The best order of 6 unequal inverse-square repellers in a linear harmonic trap

6 classical particles move on the x axis: 2 of kind A (charge q = 1, trap energy 0.5x² + 0.1x), 2 of kind B (charge q = 1, trap energy 0.5x²), 1 of kind C (charge q = 1, trap energy 0.5x² − 0.1x) and 1 of kind D (charge q = 1, trap energy 0.5x² − 0.2x). A pair at distance r adds qq′/r². Find the order in the ground state, and enclose its energy E₀.

Bounds, including the cost of other orders, are rounded outwards (lower ones down, upper ones up), and the closest rival's energy down and its slack up. Percentages come from the printed bounds.

In a fixed order each pair energy is convex in x′ − x, so it lies above its tangent at trial positions, a constant force 2qq′/r³. The particles then decouple. With G the net force on one from the others and the linear term, minimizing kx²/2 − Gx, where k = q, gives E ≥ E_trial − Σ (kx − G)²/(2k) for that whole order. Take AABBCD at −2.37, −1.34, −0.43, 0.46, 1.37, 2.41. For each later particle, a row gives the distance, the pair energy and the force on that particle.
A₁ | 1.03, 0.9426, 1.83 | 1.94, 0.2657, 0.274 | 2.83, 0.12486, 0.088 | 3.74, 0.07149, 0.038 | 4.78, 0.04377, 0.018
A₂ | 0.91, 1.20758, 2.654 | 1.8, 0.30864, 0.343 | 2.71, 0.13616, 0.1 | 3.75, 0.07111, 0.038
B₃ | 0.89, 1.26247, 2.837 | 1.8, 0.30864, 0.343 | 2.84, 0.12398, 0.087
B₄ | 0.91, 1.20758, 2.654 | 1.95, 0.26298, 0.27
C₅ | 1.04, 0.92456, 1.778
particle | G | kx | slack
A₁ | −2.348 | −2.37 | 0.00024
A₂ | −1.405 | −1.34 | 0.0021
B₃ | −0.339 | −0.43 | 0.0041
B₄ | 0.344 | 0.46 | 0.0067
C₅ | 1.457 | 1.37 | 0.0038
D₆ | 2.391 | 2.41 | 0.00018
The rows' pair energies sum to 1.44842 + 1.72349 + 1.69509 + 1.47056 + 0.92456, and the trap adds 6.75700. The minimum for AABBCD is therefore in [14.001, 14.020].

trial for AABBCD | lower | upper | gap/E₀
equal spacing 1 from −2.5, matched to the equilibrium | 12.9 | 14.2 | 9.3%
equilibrium rounded to 0.1 | 13.69 | 14.05 | 2.6%
equilibrium rounded to 0.01 | 14.001 | 14.020 | 0.14%
equilibrium rounded to 0.001 | 14.018579 | 14.018593 | 0.00010%

The closest rival, ABABCD, taken at −2.37, −1.34, −0.43, 0.45, 1.37, 2.41, has the unbalanced forces 0.02, 0.029, −0.107, 0.089, 0.002, −0.023, so it can't go below its energy less its slack, 14.1100 − 0.0106 = 14.0994. Certifying all 180 orders at their equilibria, in interval arithmetic, took 0.3 s. The table has the lowest 14 and the highest two.
rank | order | spacings | E, at least
1 | AABBCD | 1.03, 0.91, 0.88, 0.92, 1.04 | 14.018591
2 | ABABCD | 1.03, 0.91, 0.89, 0.92, 1.04 | 14.1096
3 | AABCBD | 1.03, 0.92, 0.89, 0.91, 1.04 | 14.1098
4 | AABBDC | 1.03, 0.92, 0.89, 0.92, 1.02 | 14.121
5 | ABBACD | 1.03, 0.91, 0.88, 0.92, 1.04 | 14.197
6 | AACBBD | 1.03, 0.92, 0.88, 0.91, 1.04 | 14.198
7 | ABACBD | 1.03, 0.91, 0.89, 0.91, 1.04 | 14.200
8 | BAABCD | 1.01, 0.91, 0.89, 0.92, 1.04 | 14.211
9 | ABABDC | 1.03, 0.91, 0.89, 0.92, 1.02 | 14.212
10 | BABACD | 1.01, 0.91, 0.88, 0.92, 1.04 | 14.299
11 | ABBADC | 1.03, 0.91, 0.88, 0.92, 1.02 | 14.300
12 | BAACBD | 1.01, 0.91, 0.89, 0.91, 1.04 | 14.302
13 | AABDBC | 1.03, 0.92, 0.89, 0.90, 1.02 | 14.303
14 | AABCDB | 1.03, 0.92, 0.89, 0.91, 1.01 | 14.314
179 | DBCBAA | 0.99, 0.89, 0.86, 0.89, 1.00 | 15.87
180 | DCBBAA | 0.99, 0.88, 0.86, 0.89, 1.00 | 15.96
The first equilibrium's energy is at most 14.018592. So 14.018591 ≤ E₀ ≤ 14.018592, and the ground state is AABBCD. Any other order costs at least 0.091 more, about 0.65% of E₀.